Rotating before bounding: the Majorana–Hubbard model on a graph of six sites and seven bonds

The γᵢ are Hermitian, with γᵢγⱼ + γⱼγᵢ = 2δᵢⱼ, and act on 8 states, of both fermion parities. A string is a Hermitian product such as iγ₁γ₂, and squares to 1. Enclose the lowest eigenvalue E₀ of
  (a) H = iγ₁γ₂ + iγ₁γ₃ + iγ₂γ₄ + iγ₃γ₅ + iγ₃γ₆ + iγ₄γ₅ + iγ₄γ₆ − 2γ₃γ₄γ₅γ₆
  (b) H = iγ₁γ₂ + iγ₁γ₃ + iγ₂γ₄ + 3iγ₃γ₅ + 3iγ₃γ₆ + 3iγ₄γ₅ + 3iγ₄γ₆ − 2γ₃γ₄γ₅γ₆
  (c) H = 2iγ₁γ₂ − 2iγ₁γ₃ + iγ₂γ₄ − 2iγ₃γ₅ + 2iγ₃γ₆ − 2iγ₄γ₅ − 2iγ₄γ₆ − 2γ₃γ₄γ₅γ₆

Bounds, including intermediate ones, are rounded outwards (lower ones down, upper ones up). Percentages come from the rounded numbers as printed.

(a) A sum Σ aP of mutually anticommuting strings squares to Σ a², so it is at least −√(Σ a²). Splitting the terms into such groups,
  iγ₁γ₃ + iγ₃γ₅ + iγ₃γ₆ ≥ −√(1 + 1 + 1) = −√3
  iγ₂γ₄ − 2γ₃γ₄γ₅γ₆ ≥ −√(1 + 4) = −√5
  iγ₄γ₅ + iγ₄γ₆ ≥ −√(1 + 1) = −√2
  iγ₁γ₂ ≥ −1
and E₀ ≥ −1 − √2 − √3 − √5 ≥ −6.3824.

A unitary U = exp(iθG/2) keeps the spectrum but changes this bound, so G and θ can be chosen to improve it. A string P that anticommutes with G becomes U†PU = cP + i·sPG, where c = cos θ and s = sin θ. G = iγ₃γ₄ with c = 0.6, s = 0.8 sends
  iγ₁γ₃ → (3i/5)γ₁γ₃ − (4i/5)γ₁γ₄, iγ₂γ₄ → (3i/5)γ₂γ₄ + (4i/5)γ₂γ₃, iγ₃γ₅ → (3i/5)γ₃γ₅ − (4i/5)γ₄γ₅, iγ₃γ₆ → (3i/5)γ₃γ₆ − (4i/5)γ₄γ₆, iγ₄γ₅ → (3i/5)γ₄γ₅ + (4i/5)γ₃γ₅, iγ₄γ₆ → (3i/5)γ₄γ₆ + (4i/5)γ₃γ₆
and gives H′ = iγ₁γ₂ + (3i/5)γ₁γ₃ − (4i/5)γ₁γ₄ + (3i/5)γ₂γ₄ + (4i/5)γ₂γ₃ + (7i/5)γ₃γ₅ − (i/5)γ₄γ₅ + (7i/5)γ₃γ₆ − (i/5)γ₄γ₆ − 2γ₃γ₄γ₅γ₆.

Grouping again,
  iγ₁γ₂ ≥ −1
  (3i/5)γ₁γ₃ + (4i/5)γ₂γ₃ + (7i/5)γ₃γ₅ + (7i/5)γ₃γ₆ ≥ −2.219
  −(4i/5)γ₁γ₄ + (3i/5)γ₂γ₄ − 2γ₃γ₄γ₅γ₆ ≥ −2.237
  −(i/5)γ₄γ₅ − (i/5)γ₄γ₆ ≥ −0.283
so E₀ ≥ −5.739.

For an upper bound, use the original H and start from the state with iγ₁γ₂ = iγ₃γ₅ = iγ₄γ₆ = −1. Apply U in turn for
  G = iγ₁γ₅, c₁ = 24/25, s₁ = 7/25
  G = iγ₂γ₆, c₂ = 24/25, s₂ = 7/25
Only products of the fixed strings have nonzero means in the starting state, so ⟨iγ₁γ₂⟩ = −c₁c₂ = −576/625, ⟨iγ₁γ₃⟩ = −s₁ = −7/25, ⟨iγ₂γ₄⟩ = −s₂ = −7/25, ⟨iγ₃γ₅⟩ = −c₁ = −24/25, ⟨iγ₃γ₆⟩ = ⟨iγ₄γ₅⟩ = 0, ⟨iγ₄γ₆⟩ = −c₂ = −24/25, ⟨γ₃γ₄γ₅γ₆⟩ = c₁c₂ = 576/625. This gives ⟨H⟩ = −576/625 − 7/25 − 7/25 − 24/25 − 24/25 − 2·(576/625) = −5.2448.

Hence −5.739 ≤ E₀ ≤ −5.2448, a gap of 9.4% of the trial energy's depth below the spectrum's mean (at 0). Numerically (uncertified) E₀ ≈ −5.2732, so the lower bound has 94% of the slack.

(b) Grouping the terms,
  iγ₁γ₃ + 3iγ₃γ₅ + 3iγ₃γ₆ ≥ −√(1 + 9 + 9) = −√19
  iγ₂γ₄ + 3iγ₄γ₅ + 3iγ₄γ₆ ≥ −√(1 + 9 + 9) = −√19
  iγ₁γ₂ − 2γ₃γ₄γ₅γ₆ ≥ −3 (term by term)
and E₀ ≥ −3 − 2√19 ≥ −11.7178.

G = iγ₃γ₄ with c = 0.6, s = −0.8 sends
  iγ₁γ₃ → (3i/5)γ₁γ₃ + (4i/5)γ₁γ₄, iγ₂γ₄ → (3i/5)γ₂γ₄ − (4i/5)γ₂γ₃, 3iγ₃γ₅ → (9i/5)γ₃γ₅ + (12i/5)γ₄γ₅, 3iγ₃γ₆ → (9i/5)γ₃γ₆ + (12i/5)γ₄γ₆, 3iγ₄γ₅ → (9i/5)γ₄γ₅ − (12i/5)γ₃γ₅, 3iγ₄γ₆ → (9i/5)γ₄γ₆ − (12i/5)γ₃γ₆
and gives H′ = iγ₁γ₂ + (3i/5)γ₁γ₃ + (4i/5)γ₁γ₄ + (3i/5)γ₂γ₄ − (4i/5)γ₂γ₃ − (3i/5)γ₃γ₅ + (21i/5)γ₄γ₅ − (3i/5)γ₃γ₆ + (21i/5)γ₄γ₆ − 2γ₃γ₄γ₅γ₆.

Grouping again,
  iγ₁γ₂ ≥ −1
  (3i/5)γ₁γ₃ − (4i/5)γ₂γ₃ − 2γ₃γ₄γ₅γ₆ ≥ −2.237
  (4i/5)γ₁γ₄ + (3i/5)γ₂γ₄ + (21i/5)γ₄γ₅ + (21i/5)γ₄γ₆ ≥ −6.024
  −(3i/5)γ₃γ₅ − (3i/5)γ₃γ₆ ≥ −0.849
so E₀ ≥ −10.11.

For an upper bound, use the original H and take the state with iγ₁γ₂ = iγ₃γ₅ = iγ₄γ₆ = −1. Only products of the fixed strings have nonzero means, so ⟨iγ₁γ₃⟩ = ⟨iγ₂γ₄⟩ = ⟨iγ₃γ₆⟩ = ⟨iγ₄γ₅⟩ = 0, ⟨γ₃γ₄γ₅γ₆⟩ = 1. This gives ⟨H⟩ = −1 + 3·(−1) + 3·(−1) − 2 = −9.

Hence −10.11 ≤ E₀ ≤ −9, a gap of 12% of the trial energy's depth below the spectrum's mean (at 0). Numerically E₀ ≈ −9.2195, so the lower bound has 80% of the slack.

(c) Grouping the terms,
  −2iγ₁γ₃ − 2iγ₃γ₅ + 2iγ₃γ₆ ≥ −√(4 + 4 + 4) = −2√3
  iγ₂γ₄ − 2iγ₄γ₅ − 2iγ₄γ₆ ≥ −√(1 + 4 + 4) = −3
  2iγ₁γ₂ − 2γ₃γ₄γ₅γ₆ ≥ −4 (term by term)
and E₀ ≥ −7 − 2√3 ≥ −10.4642.

G = iγ₂γ₃ with c = 0.6, s = −0.8 sends
  2iγ₁γ₂ → (6i/5)γ₁γ₂ + (8i/5)γ₁γ₃, −2iγ₁γ₃ → −(6i/5)γ₁γ₃ + (8i/5)γ₁γ₂, iγ₂γ₄ → (3i/5)γ₂γ₄ + (4i/5)γ₃γ₄, −2iγ₃γ₅ → −(6i/5)γ₃γ₅ + (8i/5)γ₂γ₅, 2iγ₃γ₆ → (6i/5)γ₃γ₆ − (8i/5)γ₂γ₆, −2γ₃γ₄γ₅γ₆ → −1.2γ₃γ₄γ₅γ₆ + 1.6γ₂γ₄γ₅γ₆
and gives H′ = (14i/5)γ₁γ₂ + (2i/5)γ₁γ₃ + (3i/5)γ₂γ₄ + (4i/5)γ₃γ₄ − (6i/5)γ₃γ₅ + (8i/5)γ₂γ₅ + (6i/5)γ₃γ₆ − (8i/5)γ₂γ₆ − 2iγ₄γ₅ − 2iγ₄γ₆ − 1.2γ₃γ₄γ₅γ₆ + 1.6γ₂γ₄γ₅γ₆.

Grouping again,
  (14i/5)γ₁γ₂ + (3i/5)γ₂γ₄ + (8i/5)γ₂γ₅ − (8i/5)γ₂γ₆ ≥ −3.65
  (2i/5)γ₁γ₃ − 1.2γ₃γ₄γ₅γ₆ ≥ −1.265
  (4i/5)γ₃γ₄ − 2iγ₄γ₅ − 2iγ₄γ₆ ≥ −2.94
  −(6i/5)γ₃γ₅ + (6i/5)γ₃γ₆ + 1.6γ₂γ₄γ₅γ₆ ≥ −2.333
so E₀ ≥ −10.188.

For an upper bound, use the original H and start from the state with iγ₁γ₂ = iγ₃γ₆ = −1, iγ₄γ₅ = 1. Apply U in turn for
  G = iγ₃γ₄, c₁ = 21/29, s₁ = −20/29
  G = iγ₂γ₃, c₂ = 24/25, s₂ = −7/25
Then ⟨iγ₁γ₂⟩ = −c₂ = −24/25, ⟨iγ₁γ₃⟩ = −s₂ = 7/25, ⟨iγ₂γ₄⟩ = 0, ⟨iγ₃γ₅⟩ = −s₁c₂ = 96/145, ⟨iγ₃γ₆⟩ = −c₁c₂ = −504/725, ⟨iγ₄γ₅⟩ = c₁ = 21/29, ⟨iγ₄γ₆⟩ = −s₁ = 20/29, ⟨γ₃γ₄γ₅γ₆⟩ = c₂ = 24/25. This gives ⟨H⟩ = 2·(−24/25) − 2·(7/25) − 2·(96/145) + 2·(−504/725) − 2·(21/29) − 2·(20/29) − 2·(24/25) = −7208/725 ≤ −9.9420.

Hence −10.188 ≤ E₀ ≤ −9.9420, a gap of 2.5% of the trial energy's depth below the spectrum's mean (at 0). Numerically E₀ ≈ −10.0207, so the lower bound has 68% of the slack.